One qubit and two modes with rotating-wave and anisotropic coupling

With Pauli matrices X, Y, Z and untruncated oscillators a and b, in units of a's quantum,
H = 0.5Z + a†a + 1.5b†b + [(0.6X − 0.6iY)a† + h.c.] + [(X − 0.5iY)b† + h.c.].
Bound the ground energy E from below, by sums of squares and by constraints on the ground state's moments.

Bounds are rounded outwards (lower ones down, upper ones up). Gaps and percentages come from the printed numbers, unless stated otherwise.

H is real and commutes with Z(−1)^(a†a + b†b). A Ritz state with up to 10 quanta gives E ≤ −1.36172710, which is S ≈ 0.862 below the uncoupled level at −0.500. Dropping the squares A†A with A = 0.6X − 0.6iY + a and 1.5A†A with A = (2/3)X − (1/3)iY + b leaves −233/150 − (133/150)Z, so E ≥ −2.4400, a gap of 1.3 S.

Any other squares A†A may be dropped too, if what remains acts on the qubit alone. Letting A combine a, a†, b, b† and qubit operators of the same symmetry gives −1.7799, closing 61% of that gap. Further terms in A, the best pair first:
Za and Za†: −1.4895, 88% closed (in their place, the pair with Zb would reach about −1.5088).
Zb and Zb†: −1.3885, 98% closed.

Rounded, such a certificate is H = R + Σ Qᵢⱼvᵢ†vⱼ, with Q positive semidefinite and given by its lower triangle:
v = (X, iY, a, a†, b, b†, Za, Za†, Zb, Zb†),
Q = [0.566; −0.118, 0.566; 0.192, −0.178, 0.428; 0.108, 0.122, 0, 0.072; 0.393, −0.157, −0.065, 0.006, 0.685; 0.107, 0.093, −0.006, 0.065, 0, 0.065; −0.178, 0.192, −0.069, 0, −0.065, −0.025, 0.428; 0.122, 0.108, 0, 0.069, 0.025, 0.065, 0, 0.072; −0.157, 0.393, −0.065, 0.025, −0.063, 0, −0.065, 0.006, 0.685; 0.093, 0.107, −0.025, 0.065, 0, 0.063, −0.006, 0.065, 0, 0.065].
Expanding reproduces H's terms with oscillators, for example:
Xa: 0.192 + 0.108 + 0.192 + 0.108 = 0.6
iYa: 0.178 + 0.122 + 0.178 + 0.122 = 0.6
Xb: 0.393 + 0.107 + 0.393 + 0.107 = 1
iYb: 0.157 + 0.093 + 0.157 + 0.093 = 0.5
a†a: 0.428 + 0.072 + 0.428 + 0.072 = 1
b†b: 0.685 + 0.065 + 0.685 + 0.065 = 1.5
ab: −0.006 + 0.006 − 0.006 + 0.006 = 0
b†a: −0.065 + 0.065 − 0.065 + 0.065 = 0
Za†a: −2·0.069 + 2·0.069 = 0
Zab: −0.025 + 0.025 + 0.025 − 0.025 = 0
What remains is R = −1.406, so E ≥ −1.406. This short version closes 96% of the first gap.

Allowing every A that is linear in the oscillators is the same as minimizing ⟨H⟩ over moments of degree 2 with all ⟨A†A⟩ ≥ 0, and gives −1.3885. An eigenstate also has ⟨[H, O]⟩ = 0, which that optimum violates. Of the most violated cases, these four gain most, with shares from unrounded bounds:
[H, Xb] = −1 − 0.5Z − 1.5Xb + iYb + 1.2(Zab − Za†b) + Zb² − Zb†b has the mean 0.18. Imposed alone, it closes 29% of what is left.
[H, Xa] = −0.6 − 0.6Z − Xa + iYa + 1.2(Za² − Za†a) + Zab − Zb†a has the mean 0.15. Imposed alone, it closes 15% of what is left.
[H, iYb] = −0.5 − Z + Xb − 1.5iYb − 1.2(Zab + Za†b) − 2(Zb² + Zb†b) has the mean −0.19. Imposed alone, it closes 9.1% of what is left.
[H, iYa] = −0.6 − 0.6Z + Xa − iYa − 1.2(Za² + Za†a) − 2(Zab + Zb†a) has the mean −0.13. Imposed alone, it closes 6.5% of what is left.
A ground state has ⟨O†[H, O]⟩ ≥ 0 as well, since O cannot lower its energy. The cases that limit the fourth moments are
O = a²: ⟨1.2Xa†²a − 1.2iYa†²a + 2a†²a²⟩ ≤ 0.
O = ab: ⟨Xa†b†a − 0.5iYa†b†a + 0.6Xa†b†b − 0.6iYa†b†b + 2.5a†b†ab⟩ ≤ 0.
O = b²: ⟨2Xb†²b − iYb†²b + 3b†²b²⟩ ≤ 0.

In the table O runs over the products whose commutator fits the degree, and ⟨Oᵢ†[H, Oⱼ]⟩ is a positive matrix.
constraints | moments | lower bound | gap/S | time
degree 2: squares | 17 | −1.3885 | 0.031 | 8 ms
and [H, O] | 17 | −1.3780 | 0.019 | 9 ms
and O†[H, O] | 17 | −1.3780 | 0.019 | 20 ms
degree 4: squares alone | 75 | −1.3885 | 0.031 | 50 ms
and O†[H, O] for O = a², ab, b² | 75 | −1.36238 | 7.6e-4 | 40 ms
and [H, O] | 75 | −1.36200 | 3.2e-4 | 40 ms
and O†[H, O] | 75 | −1.36172795 | 9.9e-7 | 0.1 s
Squares of degree 4 alone gain nothing, as their quartic terms cannot cancel. The solver's residuals are bounded with the ground state's ‖aᵏψ‖ ≤ 1.2ᵏ and ‖bᵏψ‖ ≤ 1, which follow from taking those powers for O. Maximizing ⟨H⟩ under the last row's constraints gives E ≤ −1.3602 with no trial state.

With ⟨H⟩ held below the Ritz bound, the sixth row encloses these moments of the equal mixture of ground states:
moment | first row's optimum (uncertified) | proved
⟨Z⟩ | 0.050 | [0.0400, 0.0408]
⟨Xa⟩ | −0.501 | [−0.4432, −0.4425]
⟨iYa⟩ | −0.263 | [−0.2773, −0.2765]
⟨Xb⟩ | −0.574 | [−0.5145, −0.5140]
⟨iYb⟩ | −0.205 | [−0.2199, −0.2193]
⟨a²⟩ | 0.143 | [0.0992, 0.1000]
⟨a†a⟩ | 0.313 | [0.2660, 0.2668]
⟨b†b⟩ | 0.362 | [0.3088, 0.3094]